18 strictly correlated electrons in a dome-shaped dot

In the continuous plane, 18 electrons have a density ρ ∝ (1 − r²/4)² for r < 2. Pairs at distance d repel with w = 1/d − 1/√(d² + 16). V is the least mean repulsion of any plan, a joint distribution of the 18 positions with density ρ.

Bounds on V are rounded outwards (lower ones down, upper ones up), and percentages come from the printed numbers unless stated otherwise.

A first bound uses only ∫r²ρ = 18·1 = 18. As Σ_{i<j} d² = 18Σ|r_i|² − |Σr_i|², the mean d² of the 153 pairs is at most (2/17)·18 ≈ 2.12, and since w is falling and convex in d², V is at least 153 times w at that d²: V ≥ 69.

Upper bounds. The mean number N(r) within r is 1, 2, … at r = 0.275, 0.392, 0.486, 0.567, 0.641, 0.711, 0.778, 0.844, 0.908, 0.973, 1.04, 1.11, 1.18, 1.26, 1.34, 1.44, 1.57. Cut ρ into 1800 thin annuli of equal weight, deal them into 100 equally likely configurations, optimize each one's angles and rotate it at random. Placing electrons at N(r) = t, 1 + t, 2 + t, … for 0 < t < 1 gives V ≤ 105.195, the zigzag t, 2 − t, 2 + t, 4 − t, 4 + t, … gives 105.041, and annealing the deal gives 104.931 (15 s).

Lower bounds. Suppose w ≥ g = u(r) + u(r′) + Σ_{l≤L} K_l(r, r′) cos lθ at all radii and mutual angles θ, where each kernel K_l is positive semidefinite. Summed over all pairs and self-pairs, its term is a sum of squared multipole moments, which average at least those of ρ (zero for l > 0). So V ≥ 17∫ρu + ½∬ρρK₀ − ½Σ∫ρK_l(r, r). A semidefinite program finds g in 20 radial splines, and interval arithmetic checks it everywhere, lowering it slightly where needed. Gaps to the best plan are relative to its repulsion:
L | unknowns | V ≥ | gap | time | g at r = r′ = 0.91
0 | 210 | 59.292 | 43% | 5 s | 0.322
1 | 420 | 85.338 | 19% | 7 s | 0.537 + 0.329 cos θ
2 | 630 | 96.124 | 8.4% | 8 s | 0.670 + 0.523 cos θ + 0.175 cos 2θ
3 | 840 | 101.010 | 3.7% | 11 s | 0.761 + 0.663 cos θ + 0.285 cos 2θ + 0.102 cos 3θ
4 | 1050 | 103.236 | 1.6% | 11 s | 0.825 + 0.763 cos θ + 0.369 cos 2θ + 0.167 cos 3θ + 0.058 cos 4θ
6 | 1470 | 104.676 | 0.24% | 18 s | 0.902 + 0.891 cos θ + 0.475 cos 2θ + 0.254 cos 3θ + 0.127 cos 4θ + 0.056 cos 5θ + 0.018 cos 6θ
8 | 1890 | 104.829 | 0.097% | 22 s | 0.926 + 0.931 cos θ + 0.510 cos 2θ + 0.284 cos 3θ + 0.152 cos 4θ + 0.076 cos 5θ + 0.033 cos 6θ + 0.011 cos 7θ + 0.002 cos 8θ
12 | 2730 | 104.831 | 0.095% | 40 s | 0.925 + 0.929 cos θ + 0.508 cos 2θ + 0.283 cos 3θ + 0.152 cos 4θ + 0.075 cos 5θ + 0.033 cos 6θ + 0.012 cos 7θ + 0.003 cos 8θ
Terms of g under 0.0005 in size are left out.

So 104.831 ≤ V ≤ 104.931. What follows is uncertified. In the best plan, multipole fluctuations account for 4% of the unrounded gap (l = 0), 7% (l = 1), 5% (l = 2), 4% (l = 3), 5% (l = 4) and 3% (l = 6). The rest is any other l, w − g on the plan's pairs, and discretization.

The bound's derivative approximates the Kantorovich potential v = δV/δρ; a trap −v would balance the repulsion. The last three columns are averages over the best plan, for an electron at r and for the count within r:
r | N(r) | ρ | v − v(1.8) | outward force | distance to nearest neighbour | count's variance
0.12 | 0.19 | 4.3 | 12.3 | 1.8 | 0.49 | 0.2
0.21 | 0.59 | 4.2 | 12.1 | 3.0 | 0.50 | 0.2
0.44 | 2.49 | 3.9 | 11.1 | 6.2 | 0.52 | 0.3
0.59 | 4.30 | 3.6 | 10.0 | 7.8 | 0.52 | 0.5
0.72 | 6.13 | 3.3 | 8.97 | 8.7 | 0.53 | 0.1
0.85 | 8.10 | 2.9 | 7.78 | 9.6 | 0.55 | 0.5
0.97 | 9.95 | 2.5 | 6.61 | 10 | 0.58 | 0.5
1.1 | 11.89 | 2.1 | 5.31 | 9.9 | 0.62 | 0.3
1.2 | 13.28 | 1.8 | 4.35 | 9.3 | 0.63 | 1.3
1.4 | 15.61 | 1.1 | 2.61 | 7.9 | 0.76 | 0.5
1.6 | 17.16 | 0.56 | 1.17 | 6.4 | 0.83 | 0.4
1.8 | 17.88 | 0.16 | 0 | 5.1 | 0.97 | 0.1

How closely the rounded series for g follow w at r = r′ = 0.91 (rounded and not yet lowered, they can slightly exceed it):
θ | w | L = 1 | L = 2 | L = 4 | L = 12
15° | 3.960 | 0.855 | 1.327 | 2.029 | 2.553
30° | 1.875 | 0.822 | 1.210 | 1.641 | 1.798
45° | 1.189 | 0.770 | 1.040 | 1.188 | 1.188
60° | 0.855 | 0.702 | 0.844 | 0.826 | 0.852
75° | 0.662 | 0.622 | 0.654 | 0.614 | 0.661
90° | 0.539 | 0.537 | 0.495 | 0.514 | 0.539
105° | 0.457 | 0.452 | 0.383 | 0.455 | 0.458
120° | 0.402 | 0.373 | 0.321 | 0.397 | 0.402
150° | 0.340 | 0.252 | 0.305 | 0.320 | 0.339
180° | 0.322 | 0.208 | 0.322 | 0.322 | 0.322

Each program's dual is a relaxed pair distribution. In any plan 18 + 2⟨Σ_{i<j} cos lθ⟩ is a mean square, but these distributions need to keep it nonnegative only for l ≤ L:
l | L = 1 | L = 2 | L = 4 | L = 12 | plan
1 | 0.1 | 0.2 | 0.1 | 0.1 | 0.04
2 | −279 | 0.5 | 1.1 | 1.0 | 1.4
3 | 67 | −266 | 0.5 | 2.9 | 2.0
4 | 300 | 83 | 5 | 1.1 | 0.7
5 | −60 | 43 | −217 | 2.4 | 2.6
6 | −239 | 262 | 101 | 23 | 17